Bose–Hubbard model on the honeycomb bilayer at fixed chemical potential: moment bootstrap

Each site of the infinite honeycomb bilayer (one layer directly above the other) holds any number of bosons, n = b†b. A site has 3 in-plane bonds and 1 interlayer bond.
H = −Σ_in-plane (b_i†b_j + h.c.) − ¼ Σ_interlayer (b_i†b_j + h.c.) + 6 Σ n_i(n_i − 1) − 5 Σ n_i.
Bound e, the lowest energy per site over all particle numbers.

Bounds and proved ranges are rounded outwards (lower ends down, upper ends up). Gaps come from the rounded bounds.

For a first lower bound, dropping (b_i − b_j)†(b_i − b_j) ≥ 0 from every bond leaves 6n(n − 1) − (33/4)n on each site. For n = 0, 1, 2, … this convex function starts 0, −33/4, −9/2, 45/4, so e ≥ −33/4.

Trial states give the upper bounds −5.382 from a mean-field product with ⟨n⟩ = 1.04 and |⟨b⟩| = 0.74; −5.467 from a product of clusters of 4 sites.

The bootstrap works with the moments of a large periodic lattice's ground state, which stays a ground state when averaged over the space group, complex conjugation and the global phase. Let 1 be a neighbour of site 0 across an in-plane bond and 2 be a neighbour across an interlayer bond, and average over the choices. Then
e = −5⟨n⟩ + 6⟨b†²b²⟩ − 3⟨b₀†b₁⟩ − ¼⟨b₀†b₂⟩.
Minimizing this under constraints that the ground state obeys gives a lower bound. For any operators O, the matrix ⟨O†O′⟩ is positive (positivity), and ⟨[H, O]⟩ = 0 (stationarity). As no O can lower the energy, the matrix G(O, O′) = ½⟨O†[H, O′] + O′†[H, O]⟩ is positive too (stability). For example,
G(b, b) = 5⟨n⟩ − 12⟨b†²b²⟩ + 3⟨b₀†b₁⟩ + ¼⟨b₀†b₂⟩
G(b†, b†) = −5 + 19⟨n⟩ + 12⟨b†²b²⟩ − 3⟨b₀†b₁⟩ − ¼⟨b₀†b₂⟩
G(n, n) = 3⟨b₀†b₁⟩ + ¼⟨b₀†b₂⟩
G(b², b²) = −2⟨b†²b²⟩ − 24⟨b†³b³⟩ + 6⟨b₀†²b₀b₁⟩ + ½⟨b₀†²b₀b₂⟩
G(b†b², b†b²) = −7⟨b†²b²⟩ − 31⟨b†³b³⟩ − 12⟨b†⁴b⁴⟩ + 6⟨b₀†²b₀b₁⟩ + ½⟨b₀†²b₀b₂⟩ + 3⟨b₀†³b₀²b₁⟩ + ¼⟨b₀†³b₀²b₂⟩
G(b†², b†²) = 4 + 152⟨n⟩ + 146⟨b†²b²⟩ + 24⟨b†³b³⟩ − 12⟨b₀†b₁⟩ − ⟨b₀†b₂⟩ − 6⟨b₀†²b₀b₁⟩ − ½⟨b₀†²b₀b₂⟩
G(b, b†b²) = −7⟨b†²b²⟩ − 12⟨b†³b³⟩ + 3⟨b₀†²b₀b₁⟩ + ¼⟨b₀†²b₀b₂⟩

The first rung is positivity for the operators 1, b₀², b₀³, and b, b† and n on site 0 and its 4 neighbours. Later rungs add stationarity and stability, which grow with the moments in use, and these groups of operators with their adjoints (not counting any that the first rung has):
hops (8 operators): b_i†b_j, n_j on bonds at site 0
far (48 operators): b within three steps
two-step (30 operators): b_i†b_k for two-step paths that contain site 0
cubics (42 operators): b_i, n_i b_i, n_i b_j, b_i†b_j² on the hops' bonds
pairs (17 operators): b_i², b_i b_j there
quartics (25 operators): b_i†²b_i², b_i†²b_i b_j, n_i n_j there
integers: ⟨O†(n₀ − m)(n₀ − m − 1)O′⟩ is positive, for m = 0…3 and O of degree 2 or less
Each dual certificate is checked in interval arithmetic. Its residual is controlled by a priori bounds ⟨b†ᵏbᵏ⟩ ≤ 1.7, 1.2, 0.50, 0.32, … for k = 1, 2, …, which follow from G(bᵏ, bᵏ) ≥ 0.

Each row keeps the earlier constraints. Where there was a choice, the first column shows the gap that each candidate would leave, and the best was taken. Gaps to −5.467 are relative to the size of the best trial state's hopping energy, which is 1.75.
gap if added | added | moments | largest matrix | e ≥ | gap | seconds (other candidates excluded)
– | first rung | 11 | 6 | −8.461 | 171% | 0.03
– | stationarity and stability | 18 | 6 | −8.461 | 171% | 0.03
hops 39%, far 171%, two-step 103%, cubics 46%, pairs 171%, quartics 131%, integers 159% | hops | 74 | 14 | −6.142 | 39% | 0.06
far 39%, two-step 31%, cubics 31%, pairs 35%, quartics 26%, integers 39% | quartics | 171 | 39 | −5.917 | 26% | 0.2
far 26%, two-step 21%, cubics 24%, pairs 26%, integers 25% | two-step | 337 | 69 | −5.830 | 21% | 0.4
far 20%, cubics 18%, pairs 20%, integers 20% | cubics | 505 | 69 | −5.788 | 18% | 1
far 15%, pairs 18%, integers 18% | far | 857 | 69 | −5.721 | 15% | 4
pairs 15%, integers 14% | integers | 871 | 69 | −5.720 | 14% | 4
– | pairs | 871 | 69 | −5.719 | 14% | 4
The last rung has 104 stationarity equations. Its gap is 32% without stability, 21%* without quartics, 20% without hops, 20% without cubics, 18% without far, 17% without two-step, 15% without stationarity, 15% without integers and still 14% without pairs. An asterisk means that the solver stalled short of the optimum, and the entry is the best that was certified with those constraints or some of them.

Some optimal moments of the first and last rungs follow. They are uncertified, and quantities at an optimum use their unrounded values. Extremizing a moment on the last rung, with the energy held below the best trial state's, proves a range for it. A dash marks a first-rung moment that isn't in e, or a range that wasn't calculated.
moment | first rung | last rung | proved range
⟨n⟩ | 1.19 | 1.05 | 0.93 to 1.13
⟨b†²b²⟩ | 0.22 | 0.23 | 0.05 to 0.37
⟨b₀†b₁⟩ | 1.19 | 0.58 | 0.26 to 0.72
⟨b₀†b₂⟩ | 1.187 | 0.477 | –
⟨n₀n₁⟩ | – | 1.058 | –
⟨b†³b³⟩ | – | 0.010 | –
At the last optimum, G(b, b†b²)² ≤ G(b, b) G(b†b², b†b²) reads 0.530² ≤ 4.33 × 0.567. The bounds leave open whether the density is exactly 1. In all, −5.719 ≤ e ≤ −5.467. Fitted to the last rung's moments, the operator A ≈ b₀ + 3.42n₀b₀ − 0.7 Σ_in-plane b_j − 0.23 Σ_interlayer b_j + 0.059n₀ Σ_in-plane b_j + 0.045n₀ Σ_interlayer b_j − 0.45 Σ_in-plane n_j b_j − 0.2 Σ_interlayer n_j b_j has ⟨A†A⟩ = 0.011 before rounding, against 1.0 for its first term alone, so its square is a nearly tight constraint.

With stationarity, stability, hops, quartics and two-step added, at other chemical potentials:
coefficient of Σ n | e ≥ | trial state's e | ⟨n⟩
1 | −0.74 | −0.57 | 0.29 to 0.70
−2 | −2.99 | −2.60 | 0.62 to 1.03
−8 | −9.25 | −8.89 | 1.02 to 1.50
−11 | −13.58 | −13.11 | 1.29 to 1.78